A donor with 29 nuclei, in a field

An electron spin 1/2 has H = 200 Sᶻ + Σ A S·I (model values, MHz) with 1 × ⁷⁵As (I = 3/2, A = 40), 4 × ²⁹Si (I = 1/2, A = 30) and 24 × ²⁹Si (I = 1/2, A = 3). Bound the lowest energy E at M = Sᶻ + Σ Iᶻ = −6, 0 and 5.

Bounds are rounded outwards (lower ones down, upper ones up), and the pieces' minima and the coefficients in Hψ/ψ are rounded down. Gains and percentages come from the printed bounds.

A star of bonds has no sign problem, so by Perron–Frobenius each group's total spin K is maximal in the lowest state, K = (3/2, 2, 12). Give each a piece A S·K + βSᶻ − μm, with m = Sᶻ + Kᶻ. These sum to H − μM if Σβ = 200 + 2μ, and then E ≥ μM + the sum of their minima. Their lower Breit–Rabi levels are −A/4 − μm − ½√(A²(K+½)² + 2Aβm + β²), or AK/2 ± β/2 − μm in the stretched states m = ±(K+½). With μ = 0, β = (113, 87, 0) gives E ≥ −93.978 − 79.999 − 19.500 = −193.477 at every M.

Barta's bound is E ≥ min Hψ/ψ for any ψ > 0, with the off-diagonal elements made negative. View a group as 2K qubits with n up, and take ψ = Π zⁿ. To the diagonal energy, flip-flops add −Σ|A|z(2K − n)/2 with the electron up, and −Σ|A|n/(2z) with it down.

M = −6. The basis state Sᶻ = −1/2, Kᶻ = (3/2, 2, −9) gives E ≤ −(200 + 40×3/2 + 30×2 − 3×9)/2 = −146.5. With μ = −2.1 the minima are:
  A = 40, β = 74, at m = 1: −10 + 2.1 − ½√(80² + 5920 + 74²) ≥ −74.601
  A = 30, β = 53, at m = 3/2: −7.5 + 3.15 − ½√(75² + 4770 + 53²) ≥ −61.805
  A = 3, β = 68.8, at m = −19/2: −0.75 − 19.95 − ½√(37.5² − 3921.6 + 68.8²) ≥ −44.249
So E ≥ −74.601 − 61.805 − 44.249 + 12.6 = −168.055. With z = (1.9, 1.9, 0.86), Hψ/ψ is at least:
  electron up, Σn = 9: −236.96 + 58n₁ + 43.5n₂ + 2.79n₃, least at (0, 0, 9): −211.85
  electron down, Σn = 10: −22 − 30.527n₁ − 22.895n₂ − 3.245n₃, least at (3, 4, 3): −214.896
So E ≥ −214.896 by Barta. Diagonalizing 40 states certifies [−154.907, −154.906], with ⟨Kᶻ⟩ ≈ (1.46, 1.95, −8.95).

M = 0. The basis state Sᶻ = −1/2, Kᶻ = (3/2, 2, −3) gives E ≤ −(200 + 40×3/2 + 30×2 − 3×3)/2 = −155.5. With μ = −1.5 the minima are:
  A = 40, β = 74, at m = 1: −10 + 1.5 − ½√(80² + 5920 + 74²) ≥ −75.201
  A = 30, β = 54, at m = 3/2: −7.5 + 2.25 − ½√(75² + 4860 + 54²) ≥ −63.132
  A = 3, β = 69, at m = −7/2: −0.75 − 5.25 − ½√(37.5² − 1449 + 69²) ≥ −40.345
So E ≥ −75.201 − 63.132 − 40.345 = −178.678. With z = (2, 2, 2), Hψ/ψ is at least:
  electron up, Σn = 15: −290 + 60n₁ + 45n₂ + 4.5n₃, least at (0, 0, 15): −222.5
  electron down, Σn = 16: −22 − 30n₁ − 22.5n₂ − 2.25n₃, least at (3, 4, 9): −222.25
So E ≥ −222.5 by Barta. Diagonalizing 40 states certifies [−164.226, −164.225], with ⟨Kᶻ⟩ ≈ (1.45, 1.94, −2.93).

M = 5. The basis state Sᶻ = −1/2, Kᶻ = (3/2, 2, 2) gives E ≤ −(200 + 40×3/2 + 30×2 + 3×2)/2 = −163. With μ = −1.2 the minima are:
  A = 40, β = 79.6, at m = 1: −10 + 1.2 − ½√(80² + 6368 + 79.6²) ≥ −77.909
  A = 30, β = 58, at m = 3/2: −7.5 + 1.8 − ½√(75² + 5220 + 58²) ≥ −65.301
  A = 3, β = 60, at m = 3/2: −0.75 + 1.8 − ½√(37.5² + 540 + 60²) ≥ −36.187
So E ≥ −77.909 − 65.301 − 36.187 − 6 = −185.397. With z = (2.1, 2.1, 4), Hψ/ψ is at least:
  electron up, Σn = 20: −374 + 62n₁ + 46.5n₂ + 7.5n₃, least at (0, 0, 20): −224
  electron down, Σn = 21: −22 − 29.524n₁ − 22.143n₂ − 1.875n₃, least at (3, 4, 14): −225.394
So E ≥ −225.394 by Barta. Diagonalizing 40 states certifies [−171.335, −171.334], with ⟨Kᶻ⟩ ≈ (1.46, 1.95, 2.06).

Each bound's distance from the upper end of E's enclosure, relative to that end's gain below the basis state. The last two bounds optimize a log ψ that is quadratic in the n's:
M | gain | pieces | Barta | quadratic, lower | quadratic, upper
−6 | 8.406 | 156% | 714% | −157.72 (33%) | −154.885 (0.25%)
0 | 8.725 | 166% | 668% | −167.30 (35%) | −164.194 (0.36%)
5 | 8.334 | 169% | 649% | −174.20 (34%) | −171.312 (0.26%)